The Ising ferromagnet in a field on the bow-tie lattice, from its Lee–Yang zeros

The infinite bow-tie lattice has sites A and B in each cell (r₁,r₂). The bonds are A–A(1,0), A–B, A–B(−1,0), A–B(0,−1), A–B(−1,−1) and their translates, where a bare letter means cell 0. Relative to all spins up, each bond of unlike spins has weight u = e^(−2βJ) = 1/2, and each down spin z = e^(−2βh) = 1/2. Bound p = lim (ln Z)/N per site.

Bounds are rounded outwards (lower ones down, upper ones up), and the table's gaps come from the printed numbers.

By Lee and Yang all zeros lie at z = e^(iθ), so p is the mean of g(x) = ½ ln(1/4 + (1/2)x) over x = 2 − 2cos θ in [0, 4], and g's derivatives alternate in sign. The cluster expansion p = Σ bₖzᵏ gives cₖ = ⟨cos kθ⟩ = −k bₖ, and then ⟨x⟩ = 2 − 2c₁, ⟨x²⟩ = 6 − 8c₁ + 2c₂, and so on.

A cell has one site of coordination 4 and one site of coordination 6, five bonds, two triangles and two four-rings. Expanding the density of down spins on Weitz's tree of self-avoiding walks gives, per cell of two sites:
2b₁ = u⁴ + u⁶, so c₁ = −5/128
2b₂ = (7/2)u⁸ − 3u¹⁰ − (3/2)u¹², so c₂ = −85/8192
2b₃ = 8u¹⁰ − (23/3)u¹² − 15u¹⁴ + 12u¹⁶ + (10/3)u¹⁸, so c₃ ≈ −0.007832
2b₄ = u¹⁰ + 13u¹² − 2u¹⁴ − (401/4)u¹⁶ + 98u¹⁸ + (95/2)u²⁰ − 49u²² − (35/4)u²⁴, so c₄ ≈ −0.005811
2b₅ = 4u¹² + 25u¹⁴ + 17u¹⁶ − 382u¹⁸ + (1601/5)u²⁰ + 648u²² − 761u²⁴ − 96u²⁶ + 200u²⁸ + (126/5)u³⁰, so c₅ ≈ −0.004296
2b₆ = 14u¹⁴ + 66u¹⁶ − 19u¹⁸ − 1011u²⁰ + 297u²² + (29701/6)u²⁴ − 5440u²⁶ − (5061/2)u²⁸ + 4697u³⁰ − 133u³² − 814u³⁴ − 77u³⁶, so c₆ ≈ −0.003314
The next cₖ are about −0.00274, −0.00231, −0.00199.

For k = 0, 1, …, the moments mₖ = ⟨xᵏ⟩ begin 1, 133/64, 25771/4096, 2760773/131072, then about 73.9076, 266.513. The means of (4 − x)xᵏ begin 123/64, 8277/4096, 537915/131072, then about 10.3445, 29.1173. These means, and the rules and series below, use the unrounded cₖ.

A Gauss, Radau or Lobatto rule replaces the spectrum by a few weighted nodes with the same moments up to order K, fixing none, one or both ends of x's range as nodes. The others are the roots of a polynomial that is orthogonal under the weight which vanishes at those ends. The rule integrates a Hermite interpolant of g, whose remainder has one sign, so rules with a node at 0 give lower bounds and the others upper bounds.
K = 1: Lobatto gives (123/256) g(0) + (133/256) g(4) ≈ −0.3330 + 0.2107, so p ≥ −0.123.
   Gauss gives g(133/64), so p ≤ 0.127.
K = 2: Radau gives 0.3136 g(0) + 0.6864 g(3.028) ≈ −0.2174 + 0.1948, so p ≥ −0.023.
   Radau gives 0.65180 g(1.0514) + (898/2579) g(4) ≈ −0.0828 + 0.1412, so p ≤ 0.059.
K = 3: Lobatto gives 0.2317 g(0) + 0.5053 g(2.031) + 0.2630 g(4) ≈ −0.161 + 0.059 + 0.107, so p ≥ 0.005.
   Gauss, from the roots of 3678208x² − 14890688x + 7802353, gives 0.4808 g(0.6185) + 0.51919 g(3.4299) ≈ −0.1397 + 0.1753, so p ≤ 0.036.
K = 4: Radau, from the roots of x² − 5.0331x + 5.1026, gives 0.1832 g(0) + 0.39815 g(1.4073) + 0.4186 g(3.626) ≈ −0.1270 − 0.0094 + 0.1516, so p ≥ 0.015.
   Radau, from the roots of x² − 3.04629x + 1.06762, gives 0.3799 g(0.4041) + 0.4094 g(2.642) + 0.2107 g(4) ≈ −0.1508 + 0.0925 + 0.0854, so p ≤ 0.028.

Gaps are relative to the last row's midpoint, p ≈ 0.0213.
K | p ≥ | p ≤ | gap/p
5 | 0.0187 | 0.0238 | 24%
6 | 0.0202 | 0.0224 | 10%
7 | 0.02081 | 0.02175 | 4.4%
8 | 0.02107 | 0.02150 | 2.0%
9 | 0.02119 | 0.02138 | 0.89%
These rules and 9 exact moments took 3 s. Up to K = 2 the lower rules don't beat the trivial p ≥ 0. The cluster expansion begins with about 0.019531 + 0.0012970 + 0.00032632 + 9.0799×10⁻⁵ ≈ 0.02125. Over a range of z, until the bounds grow wide, K = 8 gives:
z | p ≥ | p ≤
1/10 | 0.003960 | 0.003961
1/4 | 0.010136 | 0.010138
1/2 | 0.02107 | 0.02150

The magnetization is M = ⟨(3/4)/(1/4 + (1/2)x)⟩. That function's derivatives have the opposite signs, so the K = 9 rules swap sides and give 0.9507 ≤ M ≤ 0.9545. Using only |cₖ| ≤ 1 beyond order 9 would leave a gap of 0.00036 in p, 1.9 times the one in the row K = 9.